Casimir bounds for Cu₁₁ as an 11-site fragment of the square lattice

All 11 sites are Cu²⁺ (s = 1/2). H = Σ J Sᵢ·Sⱼ over 14 bonds (model values, cm⁻¹):
J = 40 on 1–4, 2–3, 2–7, 3–4, 3–8, 4–5, 4–9, 5–6, 5–10, 6–11, 7–8, 8–9, 9–10, 10–11
Bound E₀, the lowest of its 2048 energies, by splitting H into solvable pieces.

Bounds are rounded outwards (lower ones down, upper ones up). Gaps, the slack and its shares come from the printed numbers.

If H is a sum of pieces, E₀ is at least the sum of their lowest eigenvalues. S(A) sums the spins on the sites A, so S(A)² = Σ s(s+1) + 2Σ Sᵢ·Sⱼ. Two such spins of sizes a and b, coupled to c (written a ⊗ b → c), have S(A)·S(B) = [c(c+1) − a(a+1) − b(b+1)]/2. Images are under (2 6)(3 5)(7 11)(8 10).

Minimizing each bond, E₀ ≥ −14×40×(1/2)×(1/2 + 1) = −420. That would need S₄·S(1,3,5,9) = −4×0.75 = −3, below its minimum −1.5.

A star is a site with some of its neighbours. A linear program shares the couplings among stars:
  40 S₄·S(1,3,5,9) ≥ −40×(1/2)×(2 + 1) = −60
  40 S₈·S(3,7,9) ≥ −40×(1/2)×(3/2 + 1) = −50; likewise S₁₀·S(5,9,11)
  40 S₂·S(3,7) ≥ −40×(1/2)×(1 + 1) = −40; likewise S₆·S(5,11)
So E₀ ≥ −60 − 2×50 − 2×40 = −240. Bicliques such as S(2,8)·S(3,7) gain nothing.

Any state's mean energy bounds E₀ from above. A collinear state with 2, 4, 6, 8, 10 down satisfies every bond and gives −14×10 = −140. In a coupled state Sᵢ acts as gᵢS(A) (projection theorem), with g = 1 at first. Joining A to B adds the energy K times the product S(A)·S(B), where K = Σ J gᵢgⱼ over the bonds between them:
  Align S(3,7) to 1: g = 1/2.
  Align S(6,10) to 1: g = 1/2.
  S₂ with S(3,7), 1/2 ⊗ 1 → 1/2: product (0.75 − 0.75 − 2)/2 = −1, K = 2×40×(1/2) = 40, energy −40; g scales by (0.75 − 1)/0.75 = −1/3 and 4/3.
  S(2,3,7) with S₉, 1/2 ⊗ 1/2 → 1: product (2 − 0.75 − 0.75)/2 = 0.25, K = 0, energy 0; g scales by 1/2 and 1/2.
  S(2,3,7,9) with S₈, 1 ⊗ 1/2 → 1/2: product (0.75 − 2 − 0.75)/2 = −1, K = 2×40×(1/3) + 40×(1/2) = 140/3, energy −140/3; g scales by (2 − 1)/0.75 = 4/3 and −1/3.
  S(2,3,7,8,9) with S₅, 1/2 ⊗ 1/2 → 1: product (2 − 0.75 − 0.75)/2 = 0.25, K = 0, energy 0; g scales by 1/2 and 1/2.
  S(6,10) with S₁₁, 1 ⊗ 1/2 → 1/2: product (0.75 − 2 − 0.75)/2 = −1, K = 2×40×(1/2) = 40, energy −40; g scales by (2 − 1)/0.75 = 4/3 and −1/3.
  S(2,3,5,7,8,9) with S(6,10,11), 1 ⊗ 1/2 → 1/2: product (0.75 − 2 − 0.75)/2 = −1, K = 2×40×(1/2)×(2/3) + 40×(1/3)×(2/3) = 320/9, energy −320/9; g scales by (2 − 1)/0.75 = 4/3 and −1/3.
  S₁ with S(2,3,5…11), 1/2 ⊗ 1/2 → 1: product (2 − 0.75 − 0.75)/2 = 0.25, K = 0, energy 0; g scales by 1/2 and 1/2.
  S(1,2,3,5…11) with S₄, 1 ⊗ 1/2 → 1/2: product (0.75 − 2 − 0.75)/2 = −1, K = 40×(1/2) + 40×(4/27) + 40×(1/3) + 40×(2/9) = 1300/27, energy −1300/27.
So E₀ ≤ −2×40 − 140/3 − 320/9 − 1300/27 = −5680/27, with S = 1/2.

method | certified E₀ | relative gap to −226.12
14 bonds | ≥ −420.00 | 86%
+ 35 stars | ≥ −240.00 | 6.1%
+ 4 bicliques | ≥ −240.00 | 6.1%
+ mixtures of S(A)², S(B)², S(A)·S(B) on pairs, ≤ 6 connected sites, stars or bicliques (0.2 s) | ≥ −240.00 | 6.1%
SDP, ⟨O†O⟩ ≥ 0 for O linear in the spins (31 moments, <0.1 s) | ≥ −420.01 | 86%
SDP, O quadratic (541 moments, 0.2 s) | ≥ −227.14 | 0.45%
collinear | ≤ −140.00 | 38%
coupled | ≤ −210.37 | 7.0%
diagonalization (blocks ≤ 165, <0.1 s) | −226.13 to −226.12 | 0

Uncertified ⟨Sᵢ·Sⱼ⟩, averaged over images, in the ground state (coupled state in brackets): −0.414 (−0.500) on 1–4, −0.432 (−0.417) on 2–3, −0.532 (−0.500) on 2–7, −0.285 (−0.241) on 3–4, −0.425 (−0.333) on 3–8, −0.381 (−0.222) on 4–9, −0.417 (−0.417) on 7–8, −0.338 (−0.361) on 8–9. The last split's slack, −226.12 + 240 = 13.88, divides among its pieces by how far their means in that state (from unrounded correlations) exceed their minima:
piece | mean | minimum | share with images
40 S₈·S(3,7,9) | −47.22 | −50 | 40%
40 S₄·S(1,3,5,9) | −54.56 | −60 | 39%
40 S₂·S(3,7) | −38.56 | −40 | 21%

Diagonalization finds S = 1/2 for the ground state. It puts other total spins, led by 3/2, above −192.24, so at least 33.88 cm⁻¹ higher.